A wire network of eight cells at flux 2/5 per square

· · 1 2 2 3
4 5 6 2 2 ·
7 8 2 2 · ·

Equal digits mark the unit squares of one cell, and thin wires follow the cells' outlines. With f = 2/5 flux quanta per square, bound the lowest eigenvalue λ of (−i d/ds − a)², where a is the vector potential along a wire and junctions are Kirchhoff. In a superconductor, λ sets the Little–Parks shift of Tc.

Bounds are rounded outwards (lower ones down, upper ones up). Percentages come from the printed bounds.

From the picture's lower left corner, the junctions are at A(3, 3), B(5, 3), C(1, 2), D(2, 2), E(3, 2), F(5, 2), G(0, 1), H(1, 1), I(2, 1), J(1, 0), K(2, 0). A ring of length P whose flux is δ from an integer costs at least (2πδ/P)². Share out each wire's kinetic energy among rings:

cells enclosed | wires | P | flux | level | share | share×level ≥
1 | AD AE DE | 4 | 2/5 | π²/25 | 1/4 | 0.0986
2 | AB AE BF EI FK IK | 12 | 12/5 | π²/225 | 3/4 | 0.0328
3 | BF BF′ | 4 | 2/5 | π²/25 | 1/4 | 0.0986
4 | CG CH GH | 4 | 2/5 | π²/25 | 1/4 | 0.0986
5 | CD CH DI HI | 4 | 2/5 | π²/25 | 1/4 | 0.0986
7 | GH GJ HJ | 4 | 2/5 | π²/25 | 1/4 | 0.0986
8 | HI HJ IK JK | 4 | 2/5 | π²/25 | 1/4 | 0.0986
4, 5, 6, 7 | CD CG DE EI GJ HI HJ | 10 | 8/5 | 4π²/625 | 1/4 | 0.0157
1, 2, 3, 5, 6, 8 | AB AD BF′ CD CH FK HJ JK | 16 | 22/5 | π²/400 | 1/4 | 0.0061

No wire's shares may exceed 1 in all, and each wire collects share×level from every ring through it. The phase θ is for later.

wire | cells beside it | ℓ | θ = 2πf∫x dy | share used | cost per probability
AB | 2 | 2 | 0 | 1 | 0.0328 + 0.0061 = 0.0389
AD | 1 | 2 | −8π/5 | 1/2 | 0.0986 + 0.0061 = 0.1047
AE | 1, 2 | 1 | −12π/5 | 1 | 0.0986 + 0.0328 = 0.1314
BF | 2, 3 | 1 | −4π | 1 | 0.0328 + 0.0986 = 0.1314
BF′ | 3 | 3 | −24π/5 | 1/2 | 0.0986 + 0.0061 = 0.1047
CD | 5 | 1 | 0 | 3/4 | 0.0986 + 0.0157 + 0.0061 = 0.1204
CG | 4 | 2 | 0 | 1/2 | 0.0986 + 0.0157 = 0.1143
CH | 4, 5 | 1 | −4π/5 | 3/4 | 0.0986 + 0.0986 + 0.0061 = 0.2033
DE | 1, 6 | 1 | 0 | 1/2 | 0.0986 + 0.0157 = 0.1143
DI | 5, 6 | 1 | −8π/5 | 1/4 | 0.0986
EI | 2, 6 | 2 | −12π/5 | 1 | 0.0328 + 0.0157 = 0.0485
FK | 2 | 5 | −36π/5 | 1 | 0.0328 + 0.0061 = 0.0389
GH | 4, 7 | 1 | 0 | 1/2 | 0.0986 + 0.0986 = 0.1972
GJ | 7 | 2 | 0 | 1/2 | 0.0986 + 0.0157 = 0.1143
HI | 5, 8 | 1 | 0 | 3/4 | 0.0986 + 0.0986 + 0.0157 = 0.2129
HJ | 7, 8 | 1 | −4π/5 | 1 | 0.0986 + 0.0986 + 0.0157 + 0.0061 = 0.2190
IK | 2, 8 | 1 | −8π/5 | 1 | 0.0328 + 0.0986 = 0.1314
JK | 8 | 1 | 0 | 1/2 | 0.0986 + 0.0061 = 0.1047

The cheapest wire bounds the whole, so λ ≥ 0.0389, set by AB and FK. From above, London's trial state has constant modulus. If its phase winds (0, 3, 0, 0, 1, 0, 1, 0) times around the cells, its loop currents 2πj obey Kirchhoff's equations, with lengths as resistances and winding − flux as the source:

4j₁ − j₂ − j₆ = −2/5
−j₁ + 12j₂ − j₃ − 2j₆ − j₈ = 3 − 12/5
−j₂ + 4j₃ = −2/5
4j₄ − j₅ − j₇ = −2/5
−j₄ + 4j₅ − j₆ − j₈ = 1 − 2/5
−j₁ − 2j₂ − j₅ + 4j₆ = −2/5
−j₄ + 4j₇ − j₈ = 1 − 2/5
−j₂ − j₅ − j₇ + 4j₈ = −2/5

Thus j ≈ (−0.12132, 0.01238, −0.09690, −0.04096, 0.10588, −0.09767, 0.13030, −0.03786), and Σj×(right side) ≈ 0.3070. Times 4π², over the total length 29, this gives λ ≤ 0.4180. The windings (0, 2, 0, 1, 0, 1, 0, 1) give the next-lowest value, 0.4521.

Solving on each wire gives an exact count. The levels below k² number Σ⌊kℓ/π⌋ plus the negative pivots of the Hermitian matrix with diagonal Σ cot kℓ and off-diagonals −Σexp(iθ)/sin kℓ.

Here every kℓ is below π, so only the pivots count.

k | pivots, A to K | count
0.427 | 3.94, 2.92, 5.27, 5.84, 3.04, 0.818, 3.53, 6.45, 5.60, 4.21, 0.0039 | 0
0.4271 | 3.94, 2.92, 5.27, 5.84, 3.04, 0.817, 3.53, 6.45, 5.60, 4.20, −0.0018 | 1

The count gives 0.182329 ≤ λ ≤ 0.182415. The rings reach 21% of that upper bound, and London's exceeds it by 129%.

The three methods at this and other fields:

flux f | rings' bound, best shares | λ | London's bound | windings
1/20 | 0.0193 | 0.0329 to 0.0330 | 0.0352 | (0, 0, 0, 0, 0, 0, 0, 0)
1/10 | 0.0214 | 0.0450 to 0.0451 | 0.0508 | (0, 1, 0, 0, 0, 0, 0, 0)
1/5 | 0.0388 | 0.106 to 0.107 | 0.204 | (0, 2, 0, 0, 0, 0, 0, 0)
3/10 | 0.0406 | 0.146 to 0.147 | 0.321 | (0, 2, 0, 0, 1, 0, 0, 0)
2/5 | 0.0419 | 0.182329 to 0.182415 | 0.418 | (0, 3, 0, 0, 1, 0, 1, 0)
1/2 | 0.0645 | 0.187 to 0.188 | 0.431 | (0, 3, 0, 1, 0, 1, 0, 1)